Testing seven moments of three qubits

X, Y, Z are Pauli matrices. Does any state have these means?
  (a) ⟨X₁⟩ = −0.1, ⟨Z₁Z₂⟩ = 0.5, ⟨Z₁Z₃⟩ = −0.2, ⟨Z₂Z₃⟩ = 0.4, ⟨X₁Z₂Z₃⟩ = −0.8, ⟨Z₁X₂X₃⟩ = 0.4, ⟨Z₁Y₂Y₃⟩ = 0.1
  (b) ⟨X₁⟩ = 0.9, ⟨Z₁Z₂⟩ = 0.1, ⟨Z₁Z₃⟩ = −0.1, ⟨Z₂Z₃⟩ = 0.1, ⟨X₁Z₂Z₃⟩ = −0.1, ⟨Z₁X₂X₃⟩ = 0.2, ⟨Z₁Y₂Y₃⟩ = 0.9
  (c) ⟨X₁⟩ = 0.2, ⟨Z₁Z₂⟩ = 0.8, ⟨Z₁Z₃⟩ = −0.4, ⟨Z₂Z₃⟩ = −0.4, ⟨X₁Z₂Z₃⟩ = −0.4, ⟨Z₁X₂X₃⟩ = 0.6, ⟨Z₁Y₂Y₃⟩ = 0
  (d) ⟨X₁⟩ = 0.8, ⟨Z₁Z₂⟩ = 0.6, ⟨Z₁Z₃⟩ = 0.6, ⟨Z₂Z₃⟩ = 0.7, ⟨X₁Z₂Z₃⟩ = 0.2, ⟨Z₁X₂X₃⟩ = −0.5, ⟨Z₁Y₂Y₃⟩ = 0.3

(a) For A = x₁ + x₂·Z₁Z₂ + x₃·iY₁Z₂ + x₄·iY₂X₃ + x₅·Z₁Z₃ with real x, every state has ⟨A†A⟩ = xᵀMx ≥ 0. Here Mᵢⱼ is the real part of ⟨Oᵢ†Oⱼ⟩, for the operators O in A:
  M₁₁ = 1; M₁₂ = ⟨Z₁Z₂⟩; M₁₃ = 0; M₁₄ = 0; M₁₅ = ⟨Z₁Z₃⟩
  M₂₂ = 1; M₂₃ = ⟨X₁⟩; M₂₄ = ⟨Z₁X₂X₃⟩; M₂₅ = ⟨Z₂Z₃⟩
  M₃₃ = 1; M₃₄ = 0; M₃₅ = ⟨X₁Z₂Z₃⟩
  M₄₄ = 1; M₄₅ = −⟨Z₁Y₂Y₃⟩
  M₅₅ = 1
With the given numbers, M = [[1, 0.5, 0, 0, −0.2], [0.5, 1, −0.1, 0.4, 0.4], [0, −0.1, 1, 0, −0.8], [0, 0.4, 0, 1, −0.1], [−0.2, 0.4, −0.8, −0.1, 1]]. No principal 2 × 2 minor is negative. Completing squares,
  10xᵀMx = (1/10)(10x₁ + 5x₂ − 2x₅)² + (1/10)(−x₂ + 10x₃ − 8x₅)² + (1/10)(4x₂ + 10x₄ − x₅)² + (1/145)(29x₂ + 23x₅)² − (159/290)x₅².

The squared forms are independent, so a negative coefficient makes xᵀMx negative for some x, and no state has these means. For example, A = 2 − 2Z₁Z₂ + 2iY₁Z₂ + iY₂X₃ + 3Z₁Z₃ demands 22 − 8⟨Z₁Z₂⟩ + 12⟨Z₁Z₃⟩ − 8⟨X₁⟩ − 4⟨Z₁X₂X₃⟩ − 12⟨Z₂Z₃⟩ + 12⟨X₁Z₂Z₃⟩ − 6⟨Z₁Y₂Y₃⟩ ≥ 0, but 22 − 8·0.5 + 12·(−0.2) − 8·(−0.1) − 4·0.4 − 12·0.4 + 12·(−0.8) − 6·0.1 = −0.2.

(b) With the given numbers, M = [[1, 0.1, 0, 0, −0.1], [0.1, 1, 0.9, 0.2, 0.1], [0, 0.9, 1, 0, −0.1], [0, 0.2, 0, 1, −0.9], [−0.1, 0.1, −0.1, −0.9, 1]]. Completing squares,
  10xᵀMx = (1/10)(10x₁ + x₂ − x₅)² + (1/10)(9x₂ + 10x₃ − x₅)² + (1/45)(9x₂ + 10x₄ + 10x₅)² + (1/630)(70x₄ − 101x₅)² − (603/70)x₅².

No state has these means: A = Z₁Z₂ − iY₁Z₂ − iY₂X₃ − Z₁Z₃ demands 4 − 2⟨X₁⟩ − 2⟨Z₁X₂X₃⟩ − 2⟨Z₂Z₃⟩ + 2⟨X₁Z₂Z₃⟩ − 2⟨Z₁Y₂Y₃⟩ ≥ 0, but 4 − 2·0.9 − 2·0.2 − 2·0.1 + 2·(−0.1) − 2·0.9 = −0.4.

(c) With the given numbers, M = [[1, 0.8, 0, 0, −0.4], [0.8, 1, 0.2, 0.6, −0.4], [0, 0.2, 1, 0, −0.4], [0, 0.6, 0, 1, 0], [−0.4, −0.4, −0.4, 0, 1]]. Completing squares,
  5xᵀMx = (1/5)(3x₂ + 5x₄)² + (1/5)(5x₁ + 4x₂ − 2x₅)² + (1/5)(x₂ + 5x₃ − 2x₅)² + (17/5)x₅² − (1/5)x₂².

No state has these means: A = 3 − 4Z₁Z₂ + iY₁Z₂ + 2iY₂X₃ demands 30 − 24⟨Z₁Z₂⟩ − 8⟨X₁⟩ − 16⟨Z₁X₂X₃⟩ ≥ 0, but 30 − 24·0.8 − 8·0.2 − 16·0.6 = −0.4.

(d) With the given numbers, M = [[1, 0.6, 0, 0, 0.6], [0.6, 1, 0.8, −0.5, 0.7], [0, 0.8, 1, 0, 0.2], [0, −0.5, 0, 1, −0.3], [0.6, 0.7, 0.2, −0.3, 1]]. Completing squares,
  10xᵀMx = (2/5)(5x₁ + 3x₂ + 3x₅)² + (2/5)(4x₂ + 5x₃ + x₅)² + (1/10)(−5x₂ + 10x₄ − 3x₅)² + (3/170)(x₂ + 17x₅)² − (214/85)x₂².

No state has these means: A = 1 − 2Z₁Z₂ + iY₁Z₂ − iY₂X₃ demands 7 − 4⟨Z₁Z₂⟩ − 4⟨X₁⟩ + 4⟨Z₁X₂X₃⟩ ≥ 0, but 7 − 4·0.6 − 4·0.8 + 4·(−0.5) = −0.6.